3-state Potts model on the NbO net, with J₁, J₃ and J₄

The infinite NbO net consists of the integer points (x, y, z) with one or two odd coordinates, with metric R² = x² + y² + z². Each site has one of 3 colours s, and H = Σ J δ(sᵢ, sⱼ), counting each pair once, with couplings labelled by symmetry class.

class | R² | example | pairs per site
1 | 1 | (1,0,0) to (1,1,0) | 2
3 | 3 | (1,1,0) to (0,0,1) | 4
4 | 4 | (0,1,0) to (2,1,0), a site at its midpoint | 2

Bound the ground-state energy per site, E₀, for (J₁, J₃, J₄) = (−10, 3, 1), (−6, −1, 6), (−10, 5, 8) and (−20, 3, 3).

With spatial averages P = ⟨δ(sᵢ, sⱼ)⟩, the energy per site is E = 2J₁P₁ + 4J₃P₃ + 2J₄P₄. An inequality that holds in every state of a small cluster can be averaged over all the cluster's symmetry images. That makes it a linear constraint on these moments in any configuration, periodic or not. Below, a, b, c, … are the values on a cluster's sites, in order, and brackets give the classes of their pairs. Each step adds a constraint that the last optimum violates, and minimizes E again. The steps were picked from a wider search, with the final certificate known.

For (−10, 3, 1), E = −20P₁ + 12P₃ + 2P₄. Term by term, E ≥ −20 at the moments (P₁, P₃, P₄) = (1, 0, 0).
On the straight row a (0,1,0), b (1,1,0), c (2,1,0) [ab, bc in class 1; ac in 4], weights 1, −1, 1 give ⟨Σ N²⟩ = 3 − 4P₁ + 2P₄ ≥ 1, or L₁ = 1 − 2P₁ + P₄ ≥ 0. Here N is the total weight of the sites of one colour, and 3 integers with a given sum have the least Σ N² when as equal as possible. It was −1 at the last optimum; now linear programming gives E ≥ −18 at (1, 0, 1).
On the tetrahedron a (0,1,0), b (1,1,0), c (1,0,0), d (1,0,1) [ab, bc, cd in 1; da in 3], one of a = b, b = c, c = d, d ≠ a must fail. Their failure rates obey 3(1 − P₁) + (P₃) ≥ 1, or L₂ = 2 − 3P₁ + P₃ ≥ 0. It was −1; now E ≥ −38/3 at (2/3, 0, 1/3).
On the tetrahedron a (1,−1,0), b (1,1,0), c (0,0,1), d (2,0,1) [ac, ad, bc, bd in 3; ab, cd in 4], unit weights give ⟨Σ N²⟩ = 4 + 8P₃ + 4P₄ ≥ 4+1+1, or L₃ = −1 + 4P₃ + 2P₄ ≥ 0. It was −1/3; now E ≥ −37/3 at (2/3, 0, 1/2).
On a (1,0,0), b (0,1,0), c (1,1,0), d (2,1,0), e (1,0,1), with [ab] for δ(a, b), add these lines, whose means follow the arrows:
  −([ac] + [ae] + [bc] + [cd]) → −4P₁
  [be] + [de] → 2P₃
  [bd] → P₄
Over 3⁵ states the least sum is −2, so L₄ = 2 − 4P₁ + 2P₃ + P₄ ≥ 0. It was −1/6; now E ≥ −12 at (2/3, 0, 2/3).
The certificate is E + 12 = 4L₂ + 2L₄ + 4P₃, in which no term is negative. From above, a search of periodic cells suggests colour 1 where z ≡ 0 mod 3; colour 2 for 1; otherwise colour 3 (9-site cell). Per cell 12 of 18, 0 of 36 and 12 of 18 pairs are alike, which matches the optimum, so E₀ = −12.
Relative to the ordering energy (a uniformly random configuration’s energy minus this one’s), −2 + 12 = 10, the gap went 80%, 60%, 6.7%, 3.3%, 0, and dropping one constraint reopens it to 10% (L₂) or 3.3% (L₄). For general couplings the multipliers are (−2J₁ − 8J₄)/3 on L₂, 2J₄ on L₄ and (2J₁ + 12J₃ − 4J₄)/3 on P₃. Varying J₄ alone, the proof holds for 0 ≤ J₄ ≤ 5/2. Below 0 the structure is beaten by colour 1 where z ≡ 0 mod 2; otherwise colour 2 (6-site cell), with moments (2/3, 0, 1).

For (−6, −1, 6), E = −12P₁ − 4P₃ + 12P₄. With L₁ to L₄, E ≥ −10 at (1/2, 1, 0).
On (0,1,0), (2,1,0), (1,0,1) [ac, bc in 3; ab in 4], weights 1, 1, −1 give ⟨Σ N²⟩ = 3 − 4P₃ + 2P₄ ≥ 1, or L₅ = 1 − 2P₃ + P₄ ≥ 0. It was −1; now E ≥ −8 at (1/2, 1/2, 0).
The certificate is E + 8 = 6L₁ + 2L₅ + 4P₄. Take colour 1 at (0,1,0), (1,1,0), (0,0,1), (1,0,2), (1,0,3), (0,1,3); otherwise colour 2, with periods (2,2,0), (2,0,2), (0,2,2) (12-site cell). Per cell 12 of 24, 24 of 48 and 0 of 24 pairs are alike, which matches the optimum, so E₀ = −8.
Relative to the ordering energy, −4/3 + 8 = 20/3, the gap went 30%, 0, and dropping one constraint reopens it to 45% (L₁) or 30% (L₅). For general couplings the multipliers are −J₁ on L₁, −2J₃ on L₅ and J₁ + 2J₃ + 2J₄ on P₄. Varying J₃ alone, the proof holds for −3 ≤ J₃ ≤ 0. Below −3 the structure is beaten by colour 1 everywhere, with moments (1, 1, 1). Above 0 it is beaten by colour 1 at (0,0,1), (0,1,1), (0,1,2); colour 2 at (0,1,0), (1,1,0), (1,0,2); otherwise colour 3, with periods (1,1,1), (2,0,−2), (0,2,−2) (9-site cell), with moments (1/2, 1/4, 0).

For (−10, 5, 8), E = −20P₁ + 20P₃ + 16P₄. With L₁ to L₅, E ≥ −6 at (5/8, 1/8, 1/4).
On a (0,0,−1), b (1,0,−1), c (0,1,−1), d (1,0,0), e (0,1,0), f (1,1,0), g (2,1,0), k (1,2,0), l (0,0,1), m (1,0,1), o (0,1,1), add:
  −6([bd] + [ce] + [df] + [dm] + [ef] + [eo]) − 10([fg] + [fk]) → −56P₁
  6([be] + [cd] + [do] + [em]) + 4([bg] + [ck] + [gm] + [ko]) − ([af] + [fl]) → 38P₃
  8([bm] + [co] + [dk] + [eg]) → 32P₄
  8[gk] + 2([dg] + [ek]) + [ad] + [ae] + [dl] + [el] − 2([bc] + [bf] + [cf] + [fm] + [fo] + [mo]) − 4[de] → 0, in a further class 2, with R² = 2
  [ag] + [ak] + [gl] + [kl] − 2([bo] + [cm]) → 0, in a further class 6, with R² = 6
Over 3¹¹ states the least sum is −20, so L₆ = 10 − 28P₁ + 19P₃ + 16P₄ ≥ 0. It was −9/8; now E ≥ −27/5 at (11/20, 1/5, 1/10).
The certificate is E + 27/5 = (38/15)L₁ + (37/15)L₃ + (8/15)L₆. Take colour 1 at (0,0,1), (0,1,1), (0,1,2); colour 2 at (0,1,0), (1,1,0), (1,0,2); otherwise colour 3, with periods (1,1,1), (2,0,−2), (0,2,−2) (9-site cell). Per cell 9 of 18, 9 of 36 and 0 of 18 pairs are alike, and the moments are (1/2, 1/4, 0), so −27/5 ≤ E₀ ≤ −5. The gap, (8/15)·(3/4) = 2/5, comes from L₆ = 3/4. The search did not close it.
Relative to the ordering energy, 16/3 + 5 = 31/3, the gap went 9.7%, 3.9%, and dropping one constraint widens it to 5.2% (L₁), 21% (L₃) or 9.7% (L₆). The simpler choice of colour 1 where z ≡ 0 mod 2; otherwise colour 2 (6-site cell) has moments (2/3, 0, 1), so the certificate's nonzero terms are L₁ = 2/3, L₃ = 1 and L₆ = 22/3, and it lies (38/15)·(2/3) + (37/15)·1 + (8/15)·(22/3) = 121/15 above the lower bound.

For (−20, 3, 3), E = −40P₁ + 12P₃ + 6P₄. With L₁ to L₆, E ≥ −24 at (3/4, 1/4, 1/2).
On (1,0,0), (0,1,0), (1,1,0) [ac, bc in 1; ab in 2], weights 1, 1, −1 give ⟨Σ N²⟩ = 3 − 4P₁ + 2P₂ ≥ 1, or 1 − 2P₁ + P₂ ≥ 0. On a (1,0,0), b (−1,1,0), c (0,1,0), d (1,1,0), e (0,0,1) [ad, bc, cd in 1; ac, ae, ce in 2; be, de in 3; bd in 4; ab in a further class 5, with R² = 5], weights −1, 1, −1, 1, 1 give ⟨Σ N²⟩ = 5 − 6P₁ + 4P₃ + 2P₄ − 2P₂ − 2P₅ ≥ 1, or 2 − 3P₁ + 2P₃ + P₄ − P₂ − P₅ ≥ 0. On a (1,0,−1), b (1,0,0), c (0,1,0), d (1,1,0), e (2,1,0), f (1,2,0), g (1,0,1) [ab, bd, bg, cd, de, df in 1; ad, bc, be, cf, dg, ef in 2; ac, ae, cg, eg in 3; ag, bf, ce in 4; af, fg in 5], weights 1, −1, 1, −2, 1, 1, 1 give ⟨Σ N²⟩ = 10 − 12P₁ + 8P₃ + 2P₄ − 8P₂ + 4P₅ ≥ 1+1, or 4 − 6P₁ + 4P₃ + P₄ − 4P₂ + 2P₅ ≥ 0. Adding these three with weights 6, 2 and 1 cancels P₂ and P₅ and leaves L₇ = 14 − 24P₁ + 8P₃ + 3P₄ ≥ 0. It was −1/2; now E ≥ −70/3 at (5/6, 1/2, 2/3).
The certificate is E + 70/3 = 2L₁ + (4/3)L₂ + (4/3)L₇. Take colour 1 where z ≡ 0, 1 mod 4; otherwise colour 2 (12-site cell). Per cell 20 of 24, 24 of 48 and 16 of 24 pairs are alike, which matches the optimum, so E₀ = −70/3.
Relative to the ordering energy, −22/3 + 70/3 = 16, the gap went 4.2%, 0, and dropping one constraint reopens it to 4.0% (L₁), 1.0% (L₂) or 4.2% (L₇). As P₁ = 5/6 − (1/2)L₁ − (4/3)L₂ + (1/6)L₇, any configuration within ε of E₀ has 5/6 − ε ≤ P₁ ≤ 5/6 + (1/8)ε.

The searches whose results were kept took 0.5 s.